A sum of squares for the XY model on a tree of five sites

Each site has a spin ½ with Pauli matrices X, Y, Z, and a string is a product of these. Enclose the lowest eigenvalue E₀ of
  (a) H = 2X₁X₂ + 2X₂X₃ + 2X₂X₄ + X₄X₅ + 2Y₁Y₂ + 2Y₂Y₃ + 2Y₂Y₄ + 4Y₄Y₅
  (b) H = −X₁X₂ − X₂X₃ − 4X₂X₄ − X₄X₅ − 3Y₁Y₂ − 3Y₂Y₃ − 3Y₂Y₄ − 2Y₄Y₅

Bounds are rounded outwards (lower ones down, upper ones up). Unless stated otherwise, percentages come from the rounded numbers as printed.

(a) Giving each term its own lowest eigenvalue, E₀ ≥ −17. The aim is to write the energy as a constant plus squares A†A, whose means cannot be negative. H is unchanged by the site permutation (1 3). Average the ground state over the group that this generates, and write ≃ between operators that then have equal means. Then H ≃ 4X₁X₂ + 2X₂X₄ + X₄X₅ + 4Y₁Y₂ + 2Y₂Y₄ + 4Y₄Y₅. In A†A, two strings with real coefficients leave a cross term only if they commute, and a relative factor i reverses that. Take
  A₁ = 5 + 4X₄X₅ + Z₂Z₄ − 4Y₃Y₄
    A₁² = 58 + 40X₄X₅ + 10Z₂Z₄ − 40Y₃Y₄ ≃ 58 + 40X₄X₅ + 10Z₂Z₄ − 40Y₁Y₄
  A₂ = 2X₂ − X₃ + 10X₄ + 8iZ₄Y₅
    A₂†A₂ = 169 − 4X₂X₃ + 40X₂X₄ − 20X₃X₄ + 160Y₄Y₅ ≃ 169 − 4X₁X₂ + 40X₂X₄ − 20X₁X₄ + 160Y₄Y₅
  A₃ = 8Y₂ + 4Y₃ + 2Y₄ − 4iX₁Z₂ − iZ₂X₄
    A₃†A₃ = 101 + 64Y₂Y₃ + 32Y₂Y₄ + 64X₁X₂ + 16X₂X₄ + 16Y₃Y₄ − 4Z₂Z₄ + 8X₁X₄ ≃ 101 + 64Y₁Y₂ + 32Y₂Y₄ + 64X₁X₂ + 16X₂X₄ + 16Y₁Y₄ − 4Z₂Z₄ + 8X₁X₄
Let W = 2A₁² + 2A₂†A₂ + 5A₃†A₃, and compare it with the energy term by term:
operator | coefficient in W | in 80H
X₁X₂ | 2·(−4) + 5·64 = 312 | 320
X₂X₄ | 2·40 + 5·16 = 160 | 160
X₄X₅ | 2·40 = 80 | 80
Y₁Y₂ | 5·64 = 320 | 320
Y₂Y₄ | 5·32 = 160 | 160
Y₄Y₅ | 2·160 = 320 | 320
Z₂Z₄ | 2·10 + 5·(−4) = 0 | 0
Y₁Y₄ | 2·(−40) + 5·16 = 0 | 0
X₁X₄ | 2·(−20) + 5·8 = 0 | 0
1 | 2·58 + 2·169 + 5·101 = 959 | 0
So 80H ≃ W − 959 + 8X₁X₂. As ⟨W⟩ ≥ 0 and no string's mean exceeds 1 in size, E₀ ≥ (−959 − 8)/80 = −12.0875.

For an upper bound, start from the uniform mixture with X₁X₂ = Y₁Y₂ = X₄X₅ = Y₄Y₅ = −1. With c = cos θ and s = sin θ, U = exp(iθG/2) has U†PU = cP + i·sPG if P anticommutes with G. Apply U in turn for
  G = Y₁Z₂X₃, c₁ = 21/29, s₁ = 20/29
  G = X₁Z₂Y₃, c₂ = 21/29, s₂ = −20/29
  G = Y₂Z₄X₅, c₃ = 15/17, s₃ = −8/17
  G = X₂Z₄Y₅, c₄ = 24/25, s₄ = 7/25
Only products of the fixed strings have nonzero means in the starting state, so ⟨X₁X₂⟩ = −c₂c₃ = −315/493, ⟨X₂X₃⟩ = −s₁c₃ = −300/493, ⟨X₂X₄⟩ = −s₄ = −7/25, ⟨X₄X₅⟩ = −c₃ = −15/17, ⟨Y₁Y₂⟩ = −c₁c₄ = −504/725, ⟨Y₂Y₃⟩ = s₂c₄ = −96/145, ⟨Y₂Y₄⟩ = s₃ = −8/17, ⟨Y₄Y₅⟩ = −c₄ = −24/25. This gives ⟨H⟩ = 2·(−315/493) + 2·(−300/493) + 2·(−7/25) − 15/17 + 2·(−504/725) + 2·(−96/145) + 2·(−8/17) + 4·(−24/25) = −4859/425 ≤ −11.4329.

Hence −12.0875 ≤ E₀ ≤ −11.4329, a gap of 5.7% of the trial energy's depth below the spectrum's mean (at 0). Numerically (uncertified) E₀ ≈ −11.6623, so the lower bound has 65% of the slack. Of the unrounded lower bound's slack in the ground state, in shares rounded to add up, the squares in turn hold 28%, 18%, 44%, and the leftover terms 10%.

(b) Term by term, E₀ ≥ −18. Average as before. Then H ≃ −2X₁X₂ − 4X₂X₄ − X₄X₅ − 6Y₁Y₂ − 3Y₂Y₄ − 2Y₄Y₅. Take
  A₁ = 6Y₄Y₅ − 2Y₁Y₄ + 3Z₄Z₅ − 3Y₂Y₅
    A₁² = 58 − 24Y₁Y₅ − 36X₄X₅ − 36Y₂Y₄ + 12Y₁Y₂Y₄Y₅
  A₂ = 12 − 3X₂X₄ − 6Y₄Y₅ − 2X₃X₄ + 2Z₂Z₄ − 4Y₁Y₄
    A₂² = 213 − 72X₂X₄ − 144Y₄Y₅ − 48X₃X₄ + 48Z₂Z₄ − 96Y₁Y₄ + 12X₂X₃ + 12Y₂Y₄ + 48Y₁Y₅ ≃ 213 − 72X₂X₄ − 144Y₄Y₅ − 48X₁X₄ + 48Z₂Z₄ − 96Y₁Y₄ + 12X₁X₂ + 12Y₂Y₄ + 48Y₁Y₅
  A₃ = 6Y₁ − 9Y₂ + 2Y₄ − 2iZ₂X₃ − 3iZ₂X₄
    A₃†A₃ = 134 − 108Y₁Y₂ + 24Y₁Y₄ − 36Y₂Y₄ − 36X₂X₃ − 54X₂X₄ − 12Z₂Z₄ + 12X₃X₄ ≃ 134 − 108Y₁Y₂ + 24Y₁Y₄ − 36Y₂Y₄ − 36X₁X₂ − 54X₂X₄ − 12Z₂Z₄ + 12X₁X₄
Let W = 2A₁² + A₂² + 4A₃†A₃:
operator | in W | in 72H
X₁X₂ | 12 + 4·(−36) = −132 | −144
X₂X₄ | −72 + 4·(−54) = −288 | −288
X₄X₅ | 2·(−36) = −72 | −72
Y₁Y₂ | 4·(−108) = −432 | −432
Y₂Y₄ | 2·(−36) + 12 + 4·(−36) = −204 | −216
Y₄Y₅ | −144 | −144
Y₁Y₅ | 2·(−24) + 48 = 0 | 0
Y₁Y₂Y₄Y₅ | 2·12 = 24 | 0
X₁X₄ | −48 + 4·12 = 0 | 0
Z₂Z₄ | 48 + 4·(−12) = 0 | 0
Y₁Y₄ | −96 + 4·24 = 0 | 0
1 | 2·58 + 213 + 4·134 = 865 | 0
So 72H ≃ W − 865 − 12X₁X₂ − 12Y₂Y₄ − 24Y₁Y₂Y₄Y₅. Thus E₀ ≥ (−865 − 12 − 12 − 24)/72 = −913/72 ≥ −12.6806.

For an upper bound, start from the uniform mixture with Y₁Y₂ = Y₂Y₃ = Y₂Y₄ = Y₄Y₅ = 1. Apply U in turn for
  G = Z₂Y₃X₄, c₁ = 15/17, s₁ = 8/17
  G = Y₂Z₄X₅, c₂ = 24/25, s₂ = 7/25
Then ⟨X₁X₂⟩ = ⟨X₂X₃⟩ = 0, ⟨X₂X₄⟩ = s₁ = 8/17, ⟨X₄X₅⟩ = s₂ = 7/25, ⟨Y₁Y₂⟩ = ⟨Y₂Y₃⟩ = ⟨Y₄Y₅⟩ = c₁ = 15/17, ⟨Y₂Y₄⟩ = c₂ = 24/25. This gives ⟨H⟩ = −4·(8/17) − 7/25 − 3·(15/17) − 3·(15/17) − 3·(24/25) − 2·(15/17) = −5143/425 ≤ −12.1011.

Hence −12.6806 ≤ E₀ ≤ −12.1011, a gap of 4.8% of the trial energy's depth below the spectrum's mean (at 0). Numerically E₀ ≈ −12.3114, so the lower bound has 64% of the slack. The squares hold 18%, 21%, 19%, and the leftover terms 42%.